An exciton screened by a two-dimensional electron gas

Static Thomas–Fermi screening with length r₀ = 30 gives v = 1/r − ∫₀^∞ e^(−t) dt/√(r² + 900t²). In excitonic units the relative motion in the continuum plane has H = −½∇² + V, with V = −v. Enclose E, the lowest level with angular momentum m = 0.

Bounds are rounded outwards (lower ones down, upper ones up), and coefficients so as to raise the parabola. Gaps and percentages come from the printed numbers.

Near 0, v ≈ 1/r − (1/30) ln(33.69/r), and far out v ≈ 900/r³ − 7290000/r⁵. Since V ≥ −1/r, the Coulomb level with no nodes, n = 1/2, gives E ≥ −1²/(2·0.5²) = −2. V is concave in r², so it lies below the parabola −1.232 + 0.3624r² that touches at r = 1.1. Its frequency is ω = √0.7248, so E ≤ −1.232 + ω ≤ −0.38.

The positive function ψ = (r + 1.6)^(−0.1184) exp(−1.926r) has
  Hψ/ψ = V − 1.854738 + 1/r − 0.2650384/(r + 1.6) − 0.06620928/(r + 1.6)².
Interval arithmetic shows that this exceeds −1.87 everywhere, so by Barta's theorem E does too.
Some values, each from the unrounded v:
r | r·v | V | parabola | Hψ/ψ
0.02 | 0.995 | −49.8 | −1.23 | −1.80
0.05 | 0.989 | −19.8 | −1.23 | −1.82
0.1 | 0.981 | −9.81 | −1.23 | −1.84
0.3 | 0.953 | −3.18 | −1.20 | −1.85
0.4 | 0.941 | −2.35 | −1.17 | −1.86
0.5 | 0.930 | −1.86 | −1.14 | −1.86
0.8 | 0.900 | −1.12 | −1.00 | −1.85
1 | 0.882 | −0.882 | −0.870 | −1.85
3 | 0.749 | −0.250 | 2.03 | −1.83

Temple's E ≥ ⟨H⟩ − variance/(ρ − ⟨H⟩) needs a floor ρ under all but one level of m = 0. Counting nodes in a staircase below V gives ρ = −0.15. The trial φ = exp(−2r) has Hφ = (−2)exp(−2r) + (V + 1/r)φ, so ⟨H⟩ ≈ 2.000 − 3.850 = −1.850, the first term being kinetic, with variance 6.99e-4. Subtracting 6.99e-4/1.7 gives E ≥ −1.851.

Lehmann's and Ritz's bounds from (1 + (α − 2)r)exp(−αr), with a geometric sequence of α chosen afresh in each row. The moments (uncertified) are Ritz's, and the variance is that of the mixture with the highest Temple bound. Gaps are relative to the binding at the best upper bound.
functions | first α | ratio | ⟨r⟩ | ⟨v⟩ | variance | lower | upper | gap/binding | seconds, given the α
1 | 2 | – | 0.500 | 3.85 | 7.0e-4 | −1.85052 | −1.85010 | 2.3e-4 | 0.05
2 | 2 | 1.5 | 0.505 | 3.82 | 3.4e-5 | −1.850277 | −1.850257 | 1.1e-5 | 0.02
3 | 2 | 1.5 | 0.505 | 3.82 | 3.6e-5 | −1.850271 | −1.850257 | 7.6e-6 | 0.03
5 | 2 | 1.5 | 0.505 | 3.82 | 7.2e-6 | −1.8502617 | −1.8502594 | 1.2e-6 | 0.04
8 | 2 | 1.3 | 0.505 | 3.82 | 6.6e-7 | −1.85026034 | −1.85025995 | 2.1e-7 | 0.2

So −1.85026034 ≤ E ≤ −1.85025995. Half of the variance comes from r < 0.16 with one function, and from r < 0.0058 with 8. Relative to the binding energy, the earlier lower bounds fall short of the best upper one by 8.1% (Coulomb) and 1.1% (Barta).

Some low levels:
m, level | lower | upper
0, 1 | −1.8503 | −1.8502
1, 1 | −0.1355 | −0.1354
0, 2 | −0.1404 | −0.1403
2, 1 | −0.0232 | −0.0231
1, 2 | −0.0266 | −0.0265
0, 3 | −0.0281 | −0.0280
So 2p lies at least 0.0048 above 2s, with which 1/r makes it degenerate. The first two s levels' upper bounds give binding energies in the ratio 13, against 9 for 1/r.